Stability against breakup of charges (−2, +2, +1, −1, −1) of masses (3, 1, 1, 1, 1) in a plane

Five point charges move in a continuous plane, with H = Σ pᵢ²/2mᵢ + Σᵢ<ⱼ qᵢqⱼ/rᵢⱼ and ħ = 1. Particles 1 to 5 have charges −2, +2, +1, −1, −1 and masses 3, 1, 1, 1, 1. E is the bottom of the spectrum, at zero total momentum, with identical particles symmetric in space. Labels such as 12 name groups of particles. Is there a bound state, and by how much?

All bounds are rounded outwards (lower ones down, upper ones up). Percentages come from the printed numbers and, except the first trial function's, are rounded down.

By the HVZ theorem the continuum starts at the lowest breakup into two fragments. A trial energy proves binding only against lower bounds on those. A fragment with no attraction counts as 0, and a pair with attraction −g/r and ν = 1/mᵢ + 1/mⱼ has −2g²/ν. Triples are bounded below by a verified local energy (Barta) or by their pairs, and quadruples by a splitting into triples. Upper bounds come from Gaussians or from their own breakups. Rounded outwards:
12: g = 4, ν = 4/3, energy −24
13: g = 2, ν = 4/3, energy −6
24, 25: g = 2, ν = 2, energy −4
34, 35: g = 1, ν = 2, energy −1
123: [−24.0656, −24.0000], not shown to be below its pair 12
124, 125: [−24.0621, −24.0000], not shown to be below its pair 12
134, 135: [−6.0117, −6.0000], not shown to be below its pair 13
234, 235: [−4.0066, −4.0000], not shown to be below its pair 24
245: [−6.0567, −6.0335], at least 50% below its pair 24
345: [−1.1297, −1.1215], at least 12% below its pair 34
1234, 1235: [−25.6188, −25.0291]
1245: [−24.0781, −24.0000]
1345: [−6.0106, −6.0000]
2345: [−6.5016, −6.0767]

The breakups, up to symmetry, are:
fragments | their charges | energy
345 + 12 | −1, 0 | [−25.1297, −25.1215]
1234 + 5 | 0, −1 | [−25.6188, −25.0291]
124 + 35 | −1, 0 | [−25.0621, −25.0000]
123 + 45 | +1, −2 | [−24.0656, −24.0000]
1245 + 3 | −2, +1 | [−24.0781, −24.0000]
245 + 13 | 0, −1 | [−12.0567, −12.0335]
134 + 25 | −2, +1 | [−10.0117, −10.0000]
2345 + 1 | +1, −2 | [−6.5016, −6.0767]
1345 + 2 | −3, +2 | [−6.0106, −6.0000]
234 + 15 | +2, −3 | [−4.0066, −4.0000]
145 + 23 | −4, +3 | 0
The threshold is in [−25.6188, −25.1215].

A first trial function is exp(−Σ aᵢⱼrᵢⱼ²), with a₁₂ = 14, a₁₃ = 0.024, a₂₄ = a₂₅ = 0.011, a₃₄ = a₃₅ = 0.16 and the rest zero. Its kinetic energy is Σaν ≈ (14 × 4/3 + 0.024 × 4/3 + 2 × 0.011 × 2 + 2 × 0.16 × 2) ≈ 19.38. Each ⟨1/r⟩ is √(2π/Ω), where Ω is the pair's resistance in a network of conductances aᵢⱼ: Ω₁₂ = 0.07137, Ω₁₃ = 22.44, Ω₁₄ = Ω₁₅ = 25.50, Ω₂₃ = 22.45, Ω₂₄ = Ω₂₅ = 25.50, Ω₃₄ = Ω₃₅ = 5.941, Ω₄₅ = 11.70. The potential energy is −4 × 9.383 − 2 × 0.5291 + 4 × 0.4964 + 2 × 0.5290 − 4 × 0.4964 − 2 × 1.028 + 0.7328 ≈ −38.86. The total, about −19.48, is 24% short of −25.6188.

Sums of such Gaussians, symmetrized and with every aᵢⱼ locally optimized as a random search adds terms, under a growing cap on their widths, give in ball arithmetic the upper bounds U. Margins are relative, and rounded down.
Gaussians | U | margin below −25.6188 | below −25.1215 (no proof) | seconds
1 | −19.70 | −23.2% | −21.6% | 0.06
4 | −24.76 | −3.36% | −1.44% | 0.3
12 | −25.05 | −2.23% | −0.285% | 0.9
35 | −25.1153 | −1.97% | −0.0247% | 2.0
100 | −25.1796 | −1.72% | 0.231% | 4.7
300 | −25.1888 | −1.68% | 0.267% | 23

The best U is 0.067 below the fragments' own upper bound, but two upper bounds prove nothing. Binding stays unproved until 1234 + 5 can be shown to lie above −25.1888. A separate splitting of H into triples gives E ≥ −26.465, so the binding energy is at most 1.35.

In the last trial state (⟨1/r⟩ is rounded so as to raise the energy, and ⟨r⟩ is uncertified):
pairs | qᵢqⱼ | ⟨1/r⟩ | ⟨r⟩ | ⟨r⟩ of the pair alone
12 | −4 | 11.895 | 0.169 | 0.167
13 | −2 | 1.2887 | 1.70 | 0.333
14, 15 | +2 | 0.89577 | 2.04 | –
23 | +2 | 1.1512 | 1.71 | –
24, 25 | −2 | 0.94922 | 2.04 | 0.500
34, 35 | −1 | 1.4796 | 1.53 | 1.00
45 | +1 | 0.65414 | 2.33 | –